Glauber dynamics of the three-state Potts model on the diamond lattice

Every site of the diamond lattice (each site has 4 neighbours) has a colour a, b or c. A configuration's weight has a factor 3/2 per bond with equal colours. At rate 1 each site is redrawn given the rest. Bound the generator's least nonzero decay rate Δ, for all large periodic systems whose sides are multiples of 6 cells.

All bounds and ranges are rounded outwards (lower limits down, upper ones up). The percentage width comes from the printed bounds.

Dobrushin's bound. A one-site difference between two coupled copies heals at rate 1. It spreads to a neighbour no faster than its influence, the total variation by which it changes that neighbour's law. So Δ ≥ 1 − Σ influence. Throughout, outside neighbours are treated as independent, even if shared or adjacent, which only adds cases. A site's law, as one neighbour (the partner) changes, with one row for each value of its odds, up to symmetry:
other neighbours | odds a:b:c without the partner | odds if the partner is a, b, c | influence
abc | 1:1:1 | 3:2:2, 2:3:2, 2:2:3 | 1/7
aab | 9:6:4 | 27:12:8, 9:9:4, 3:2:2 | 171/1034
aaa | 27:8:8 | 81:16:16, 27:12:8, 27:8:12 | 756/5311
With the largest influences rounded up, 1 − (4·0.1654) gives Δ ≥ 0.3384.

Pairs. Minus the generator is a sum H of projectors hₓ = 1 − (conditional average over site x), which commute unless adjacent, so H² ≥ H + Σ{h,h′} over bonds. Also {h,h′} ≥ −c(h + h′), with c the two sites' maximal correlation given the rest. The largest distinct values:
their odds without each other | joint weights | c²
27:8:8, 9:6:4 | [[729,324,216], [144,144,64], [144,96,96]] | 0.02242
9:6:4, 9:6:4 | [[81,36,24], [36,36,16], [24,16,16]] | 0.02607
9:6:4, 9:4:6 | [[243,72,108], [108,72,72], [72,32,72]] | 0.02390
9:6:4, 6:9:4 | [[27,27,12], [12,27,8], [8,12,8]] | 0.02535
9:6:4, 1:1:1 | [[27,18,18], [12,18,12], [8,8,12]] | 0.02306
9:6:4, 6:4:9 | [[81,36,81], [36,36,54], [24,16,54]] | 0.02132
So c ≤ 0.1615. Then 1 − (4·0.1615) gives Δ ≥ 0.354.

Clusters. A semidefinite program shares the products in H² among the bonds and the connected sets of k sites, so that each set's Σb{h,h′} + Σah is ≥ 0 for every boundary. Then Δ ≥ 1 − Σa, summed over the sets that contain a site.
k | shapes | boundary cases | Δ ≥ (each a constant) | Δ ≥ (each a depends on the neighbours) | unknowns in the latter | seconds
2 | 1 | 55 | 0.354 | 0.377 | 30 | 0.1
3 | 1 | 385 | 0.365 | 0.393 | 98 | 9
Without the positive products of non-neighbours, k = 3 gives 0.389.

Upper bound. Δ ≤ ⟨H²⟩/⟨H⟩ for any test function. Take Σεₓuₓ, with u = 1, 0, 0 on a, b, c and ε of one sign. With dₓ = hₓuₓ, the ratio is 1 + 2Σ_bonds Re(ε*ε′)⟨dd′⟩/Σ_sites |ε|²⟨d²⟩. Each average lies between its extremes over all boundary conditions of a surrounding patch:
patch | ⟨d²⟩ | ⟨dd′⟩ | Δ ≤
8 sites (0.05 s) | 0.179 to 0.229 | −0.0334 to −0.0219 | 0.618
10 sites (0.06 s) | 0.183 to 0.228 | −0.0333 to −0.0223 | 0.609
12 sites (0.3 s) | 0.186 to 0.227 | −0.0331 to −0.0228 | 0.599
Per cell, the last is 1 + (−8·0.0228)/(2·0.227). So 0.393 ≤ Δ ≤ 0.599, a width of 34% of the upper bound.